When does a star of 30 + 5 relativistic bosons with masses 1 and 3 collapse?

In the 3D continuum, H = Σ √(pᵢ² + mᵢ²) − GΣ mᵢmⱼ/rᵢⱼ, with ħ = c = 1. The bosons are 30 of mass 1 (A) and 5 of mass 3 (B). Bound G*, the coupling beyond which H has no lower bound.

Final and intermediate bounds are rounded outwards (lower ones down, upper ones up), with each t rounded up. Gaps come from the printed bounds.

1. Sharing out the pairs. By Kato's inequality, √(p² + m²) ≥ |p| ≥ 2/(πr) about any point. Split each pair's attraction between its two ends, and call a particle's total its load. Then H ≥ 0 if G times every load is at most 2/π. In units of G, the strengths total 435 for AA, 90 for BB and 450 for AB.
Split evenly, each A carries (435 + 0.5·450)/30 = 22 and B carries (90 + 0.5·450)/5 = 63. So G* ≥ 2/(π·63) ≥ 0.01010.
If A takes 0.89 of AB, each A carries (435 + 0.89·450)/30 = 27.85 and B carries (90 + 0.11·450)/5 = 27.9. So G* ≥ 2/(π·27.9) ≥ 0.02281.

2. A collapsing state. √(p² + m²) ≤ |p| + m, and e^(−ar) has ⟨|p|⟩ = 8a/(3π). Clouds from e^(−ar) and e^(−br) have ⟨1/r₁₂⟩ = ab(a² + 3ab + b²)/(a + b)³, which is 5a/8 at a = b. Put A in e^(−2λr) and B in e^(−5λr). The kinetic energy is at most the rest mass plus 680λ/(3π). The attraction is Gλ times 435·5·2/8 + 90·5·5/8 + 450·2·5·(2² + 3·2·5 + 5²)/7³ ≥ 1599.0. If that wins, ⟨H⟩ → −∞ as λ grows, so G* ≤ 680/(3π·1599.0) ≤ 0.04513.

Result: 0.02281 ≤ G* ≤ 0.04513. Relative to the upper bound, 0.04513, the gaps are 77.6% (even split) and 49.5% (tuned split).

Below collapse, use √(p² + m²) ≥ t|p| + m√(1 − t²) with t ≥ πG·load/2, so that t|p| cancels each load. From above, ⟨√(p² + m²)⟩ ≤ √(⟨p²⟩ + m²). At G = 0.01, t = 0.438, 0.439 puts the lowest energy above 30·√(1 − 0.438²) + 15·√(1 − 0.439²) ≥ 40.446. Step 2's state at λ = 0.1 puts it below 30·√(0.2² + 1²) + 5·√(0.5² + 3²) − 0.01·0.1·1599.0 ≤ 44.203, against the rest mass 45.

Second case. The bosons are 30 of mass 2 (A) and 5 of mass 3 (B).

1. Sharing out the pairs. In units of G, the strengths total 1740 for AA, 90 for BB and 900 for AB.
Split evenly, each A carries (1740 + 0.5·900)/30 = 73 and B carries (90 + 0.5·900)/5 = 108. So G* ≥ 2/(π·108) ≥ 0.00589.
If A takes 0.67 of AB, each A carries (1740 + 0.67·900)/30 = 78.1 and B carries (90 + 0.33·900)/5 = 77.4. So G* ≥ 2/(π·78.1) ≥ 0.00815.

2. A collapsing state. Put A in e^(−3λr) and B in e^(−4λr). The kinetic energy is at most the rest mass plus 880λ/(3π). The attraction is Gλ times 1740·5·3/8 + 90·5·4/8 + 900·3·4·(3² + 3·3·4 + 4²)/7³ ≥ 5408.1. If that wins, ⟨H⟩ → −∞ as λ grows, so G* ≤ 880/(3π·5408.1) ≤ 0.01727.

Result: 0.00815 ≤ G* ≤ 0.01727. Relative to the upper bound, 0.01727, the gaps are 65.9% (even split) and 52.8% (tuned split).

At G = 0.006, t = 0.737, 0.730 puts the lowest energy above 60·√(1 − 0.737²) + 15·√(1 − 0.730²) ≥ 50.80. Step 2's state at λ = 0.21 puts it below 30·√(0.63² + 2²) + 5·√(0.84² + 3²) − 0.006·0.21·5408.1 ≤ 71.67, against the rest mass 75.

Third case. The bosons are 30 of mass 3 (A) and 5 of mass 4 (B).

1. Sharing out the pairs. In units of G, the strengths total 3915 for AA, 160 for BB and 1800 for AB.
Split evenly, each A carries (3915 + 0.5·1800)/30 = 160.5 and B carries (160 + 0.5·1800)/5 = 212. So G* ≥ 2/(π·212) ≥ 0.003002.
If A takes 0.62 of AB, each A carries (3915 + 0.62·1800)/30 = 167.7 and B carries (160 + 0.38·1800)/5 = 168.8. So G* ≥ 2/(π·168.8) ≥ 0.003771.

2. A collapsing state. Put A in e^(−4λr) and B in e^(−5λr). The kinetic energy is at most the rest mass plus 1160λ/(3π). The attraction is Gλ times 3915·5·4/8 + 160·5·5/8 + 1800·4·5·(4² + 3·4·5 + 5²)/9³ ≥ 15275. If that wins, ⟨H⟩ → −∞ as λ grows, so G* ≤ 1160/(3π·15275) ≤ 0.008058.

Result: 0.003771 ≤ G* ≤ 0.008058. Relative to the upper bound, 0.008058, the gaps are 62.7% (even split) and 53.2% (tuned split).

At G = 0.002, t = 0.527, 0.531 puts the lowest energy above 90·√(1 − 0.527²) + 20·√(1 − 0.531²) ≥ 93.43. Step 2's state at λ = 0.16 puts it below 30·√(0.64² + 3²) + 5·√(0.8² + 4²) − 0.002·0.16·15275 ≤ 107.54, against the rest mass 110.